Two electrons in a plane and a fixed charge of −0.5 in a trap, odd under reflection: a moment bootstrap for the energy, and which identities to add

Electrons 1 and 2 move in the xy plane around a fixed centre of charge −0.5. Their distances from it are a and b, and from each other u, and ∇ acts on the coordinates of both. A harmonic trap of frequency 2 pulls both towards the centre. E is the lowest level with orbital angular momentum 0 whose spatial wave function is odd under y → −y. In atomic units
  H = −∇²/2 + V, with V = 1/(2a) + 1/(2b) + 1/u + 2a² + 2b².
A large variational calculation gives E ≈ 10.04200 (computed). The task is to prove a lower bound without a basis set.

The configurations are |a − b| ≤ u ≤ a + b. The cosines of the triangle's angles at 1, 2 and the centre are c₁ = (a² + u² − b²)/(2au), c₂ = (b² + u² − a²)/(2bu) and c = (a² + b² − u²)/(2ab). The Cartesian coordinates x₁, y₁, x₂, y₂ are measured from the centre. The lowest state is unique and has no nodes beyond those that its symmetry forces, so it is χ times a function of a, b and u that is symmetric in a and b, where χ = x₁y₂ − y₁x₂. As ∇²χ = 0, ∇²(χf) = χΔf, where Δf = ∇²f + 2∇χ·∇f/χ. Then
  |∇a|² = 1, |∇b|² = 1, |∇u|² = 2, ∇a·∇b = 0, ∇a·∇u = c₁, ∇b·∇u = c₂, Δa = 3/a, Δb = 3/b, Δu = 6/u.

Let ψ be the lowest state, ⟨X⟩ the mean of X with weight |ψ|², and g = ∇ ln(ψ/χ). For any function f, ⟨f(H − E)⟩ = 0, which after integrating by parts reads
  ⟨f|g|²/2 + f(V − E) − Δf/4⟩ = 0.
For any vector field Y, integrating by parts gives
  ⟨Y·g + div Y/2⟩ = 0,
where div includes the weight |χ|², so that div(h∇v) = ∇h·∇v + hΔv. Here Y and ∇f must stay bounded near the charges, have no jumps, and grow at most like a power, so that no boundary term is left. The bootstrap keeps a few of these identities, forgets that they come from a wave function, and allows any probability distribution of the configuration and of g that satisfies them. The bound is the lowest energy of any allowed distribution. An identity that this distribution already satisfies can't improve it alone. One that it violates may not either, if other distributions tie with it. To prove a bound, add the identities with multipliers, so that f and Y become sums, and κ multiplies the virial theorem, ⟨|g|²/2 − V′/2⟩ = 0, where V′ is the derivative of V with respect to a dilation, which multiplies each term by its degree in length. Completing the square in g gives
  ⟨f(V − E) − κV′/2 − Δf/4 + div Y/2 − |Y|²/(2(f + κ))⟩ ≤ 0, provided that f ≥ 0 and f + κ ≥ 0.
So if the function in these brackets is nowhere negative with E₀ in place of E, then (E − E₀)⟨f⟩ ≥ 0, and E ≥ E₀. “Proved” means that this was verified rigorously for all configurations by Bernstein subdivision. Proved bounds are rounded down, and the gaps and their percentages come from the bounds and E as printed. Limits are for ε → 0⁺, and a vanishing probability can still add to a mean that is large there. The distributions are rounded, so they meet even the kept identities only to within about 3% of their terms.

Each round scans a list of 25 simple identities for single additions, taking each f with its matching Y. It also looks for groups, by adding all the identities up to some degree and, if they gain, dropping the least useful in turn. It sets aside additions that gain too little, are numerically doubtful, or would bring more than 8 new identities or 20 in all. Of the rest it keeps the one with the largest estimate of ln(old gap/new gap)/(n + 1), even if another has a better bound. Here n is the number of identities added, and the gap is to the computed E. Any other additions shown are picked afterwards, and only if their bounds are worse and don't nearly tie. The tests on the distributions also come afterwards, and play no part in the choice.

Start with (1) and (2):
  (1) f = 1: ⟨|g|²⟩/2 + ⟨1/a⟩/2 + ⟨1/b⟩/2 + ⟨1/u⟩ + 2⟨a²⟩ + 2⟨b²⟩ − E = 0.
  (2) Y = ∇a + ∇b: ⟨∇a·g⟩ + ⟨∇b·g⟩ + 3⟨1/a⟩/2 + 3⟨1/b⟩/2 = 0.
With f = 1 and Y = 1.6∇a + 1.6∇b, E ≥ 7.6 is proved, which leaves a gap of 2.4 to the computed E.
The allowed distribution with the lowest energy is about this one (computed), which no wave function has:
  probability 1 at a = 0.925, b = 0.925, u = 1.85 (in line on opposite sides of the centre), with g = −1.6∇a − 1.6∇b

Round 1. Some of the candidate identities, tested on this distribution with E = 7.6:
  (3) Y = a∇a + b∇b: ⟨a∇a·g⟩ + ⟨b∇b·g⟩ + 4 = 0.
    Here the left side is −1.48 − 1.48 + 4.00 ≈ 1.04.
  (4) Y = ∇u: ⟨∇u·g⟩ + 3⟨1/u⟩ = 0.
    Here the left side is −3.20 + 1.62 ≈ −1.58.
  (5) Y = u∇a + u∇b: ⟨u∇a·g⟩ + ⟨u∇b·g⟩ + ⟨c₁ + c₂⟩/2 + 3⟨u/a⟩/2 + 3⟨u/b⟩/2 = 0.
    Here the left side is −2.96 − 2.96 + 1.00 + 3.00 + 3.00 ≈ 1.08.
  (6) The virial theorem, from ⟨[H, G]⟩ = 0 for the generator G of dilations: ⟨|g|²⟩/2 + ⟨1/a⟩/4 + ⟨1/b⟩/4 + ⟨1/u⟩/2 − 2⟨a²⟩ − 2⟨b²⟩ = 0.
    Here the left side is 2.56 + 0.27 + 0.27 + 0.27 − 1.71 − 1.71 ≈ −0.05.
Adding identities to those kept so far would give (computed):
  (3): E ≥ 9.67
  (4): E ≥ 7.88
  (5): E ≥ 8.27
  (6): no gain (meaning under about 1% of what is left to gain)
Keep (3). With f = 1 and Y = (2a − 0.23)∇a + (2b − 0.23)∇b, E ≥ 9.67 is proved, which leaves a gap of 0.37.

Round 2. Some of the candidate identities:
  (7) f = u: ⟨u|g|²⟩/2 − 3⟨1/u⟩/2 + 1 + ⟨u/a⟩/2 + ⟨u/b⟩/2 + 2⟨a²u⟩ + 2⟨b²u⟩ − E⟨u⟩ = 0.
  (8) Y = u∇u: ⟨u∇u·g⟩ + 4 = 0.
  (9) f = a + b: ⟨(a + b)|g|²⟩/2 − 3⟨1/a⟩/4 − 3⟨1/b⟩/4 + 1 + ⟨a/b⟩/2 + ⟨a/u⟩ + ⟨b/a⟩/2 + ⟨b/u⟩ + 2⟨a³⟩ + 2⟨a²b⟩ + 2⟨ab²⟩ + 2⟨b³⟩ − E⟨a + b⟩ = 0.
Adding identities to those kept so far would give (computed):
  (5) and (7): E ≥ 9.72
  (4): E ≥ 9.88
  (4), (8) and (9): E ≥ 9.99
  (6): no gain
Keep (4), (8) and (9). Leaving one of them out would give, for example (computed):
  (4) and (9) alone: E ≥ 9.96
  (4) and (8) alone: E ≥ 9.88
With f = 1 + 0.016a + 0.016b and Y = (2.16a − 0.255)∇a + (2.16b − 0.255)∇b + (0.04u − 0.224)∇u, E ≥ 9.991 is proved, which leaves a gap of 0.051.
The allowed distribution with the lowest energy is about this one (computed), which no wave function has:
  probability 0.782 at a = 0.9, b = 0.9, u = 1.15 (79° apart as seen from the centre), with g = −1.64∇a − 1.64∇b + 0.17∇u
  probability 0.18 at a = 2.2, b = 0.5, u = 2.7 (in line on opposite sides of the centre), with g = −4.31∇a − 0.79∇b + 0.11∇u
  probability 0.038 at a = 1.18, b = 0.74, u = 1.21 (74° apart as seen from the centre), with g = −2.23∇a − 1.3∇b + 0.17∇u

Round 3. Some of the candidate identities, tested on this distribution with E = 9.991:
  (5) as above.
    Here the left side is −3.51 − 1.76 + 0.70 + 1.89 + 3.05 ≈ 0.37.
  (10) Y = a²∇a + b²∇b: ⟨a²∇a·g⟩ + ⟨b²∇b·g⟩ + 5⟨a⟩/2 + 5⟨b⟩/2 = 0.
    Here the left side is −4.74 − 1.03 + 2.86 + 2.05 ≈ −0.86.
  (6) as above.
    Here the left side is 3.59 + 0.25 + 0.32 + 0.39 − 3.12 − 1.40 ≈ 0.03.
  (11) Y = ab∇a + ab∇b: ⟨ab∇a·g⟩ + ⟨ab∇b·g⟩ + 2⟨a⟩ + 2⟨b⟩ = 0.
    Here the left side is −1.87 − 1.15 + 2.29 + 1.64 ≈ 0.91.
Adding identities to those kept so far would give (computed):
  (5): E ≥ 9.999
  (10): E ≥ 10.008
  (6): no gain
  (11): E ≥ 10.015
Keep (11). With f = 1 + 0.03a + 0.03b and Y = (−0.292 + 2.219a + 0.04ab)∇a + (−0.292 + 2.219b + 0.04ab)∇b + (0.049u − 0.24)∇u, E ≥ 10.014 is proved, which leaves a gap of 0.028.
The allowed distribution with the lowest energy is about this one (computed), which no wave function has:
  probability 0.744 at a = 1.3, b = 0.72, u = 1.24 (69° apart as seen from the centre), with g = −2.48∇a − 1.27∇b + 0.17∇u
  probability 0.14 at a = 0.515, b = 0.515, u = 1.03 (in line on opposite sides of the centre), with g = −0.836∇a − 0.836∇b + 0.18∇u
  probability 0.1 at a = 1.55, b = 1.55, u = 3.1 (in line on opposite sides of the centre), with g = −2.97∇a − 2.97∇b + 0.081∇u
  probability 0.016 at a = 1.6, b = 0.5, u = 2.1 (in line on opposite sides of the centre), with g = −3.1∇a − 0.8∇b + 0.13∇u

Round 4. Some of the candidate identities, tested on this distribution with E = 10.014:
  (12) Y = a∇u + b∇u: ⟨(a + b)∇u·g⟩ + ⟨c₁ + c₂⟩/2 + 3⟨a/u⟩ + 3⟨b/u⟩ = 0.
    Here the left side is −5.11 + 0.64 + 2.74 + 1.67 ≈ −0.06.
  (6) as above.
    Here the left side is 3.58 + 0.23 + 0.35 + 0.39 − 3.15 − 1.33 ≈ 0.07.
  (13) Y = u²∇u: ⟨u²∇u·g⟩ + 5⟨u⟩ = 0.
    Here the left side is −8.30 + 7.05 ≈ −1.25.
Adding identities to those kept so far would give (computed):
  (12): no gain
  (6): no gain
  (13): E ≥ 10.0270
Keep (13). With f = 1 + 0.021a + 0.021b and Y = (−0.2738 + 2.174a + 0.033ab)∇a + (−0.2738 + 2.174b + 0.033ab)∇b + (−0.302 + 0.124u − 0.023u²)∇u, E ≥ 10.0266 is proved, which leaves a gap of 0.015.
The allowed distribution with the lowest energy is about this one (computed), which no wave function has:
  probability 0.459 at a = 1.48, b = 0.76, u = 1.99 (122° apart as seen from the centre), with g = −2.85∇a − 1.35∇b + 0.14∇u
  probability 0.27 at a = 0.58, b = 0.58, u = 0.92 (105° apart as seen from the centre), with g = −0.974∇a − 0.974∇b + 0.2∇u
  probability 0.23 at a = 1.22, b = 1.22, u = 0.96 (46° apart as seen from the centre), with g = −2.31∇a − 2.31∇b + 0.19∇u
  probability 0.041 at a = 1.31, b = 1.27, u = 1.83 (90° apart as seen from the centre), with g = −2.49∇a − 2.41∇b + 0.14∇u

Round 5. Some of the candidate identities, tested on this distribution with E = 10.0266:
  (5) as above.
    Here the left side is −3.36 − 2.00 + 0.73 + 1.93 + 2.81 ≈ 0.11.
  (14) Y = a∇b + b∇a: ⟨b∇a·g⟩ + ⟨a∇b·g⟩ + 3⟨a/b⟩/2 + 3⟨b/a⟩/2 = 0.
    Here the left side is −1.83 − 1.72 + 2.15 + 1.16 ≈ −0.24.
  (6) as above.
    Here the left side is 3.62 + 0.25 + 0.32 + 0.39 − 3.02 − 1.53 ≈ 0.03.
  (12) as above.
    Here the left side is −5.07 + 0.73 + 2.50 + 2.00 ≈ 0.16.
  (15) Y = au∇b + bu∇a: ⟨bu∇a·g⟩ + ⟨au∇b·g⟩ + 3⟨au/b⟩/2 + 3⟨bu/a⟩/2 + ⟨ac₂⟩/2 + ⟨bc₁⟩/2 = 0.
    Here the left side is −2.83 − 2.62 + 3.49 + 1.52 + 0.40 + 0.30 ≈ 0.26.
  (10) as above.
    Here the left side is −3.74 − 1.32 + 2.93 + 2.10 ≈ −0.03.
  (7) as above.
    Here the left side is 5.8 − 1.2 + 1.0 + 0.6 + 0.9 + 5.1 + 2.1 − 14.6 ≈ −0.3.
Adding identities to those kept so far would give (computed):
  (5): no gain
  (14): E ≥ 10.0278
  (6): no gain
  (5) and (7): no gain
  (6), (10), (12), (14) and (15): E ≥ 10.0333
Keep (6), (10), (12), (14) and (15). Leaving one of them out would give, for example (computed):
  (6), (12), (14) and (15) alone: E ≥ 10.0316
  (10), (12), (14) and (15) alone: E ≥ 10.0318
With f = 1 + 0.172a + 0.172b, Y = (−0.21873 + 2.1736a − 0.07b + 0.3a² + 0.35ab + 0.018bu)∇a + (−0.21873 − 0.07a + 2.1736b + 0.35ab + 0.018au + 0.3b²)∇b + (−0.317 − 0.042a − 0.042b + 0.16u − 0.028u²)∇u and κ = 0.04, E ≥ 10.0329 is proved, which leaves a gap of 0.0091.
One more round was tried, but did not end in a better proved bound.

With 13 identities, the gap is 0.37% of the first one.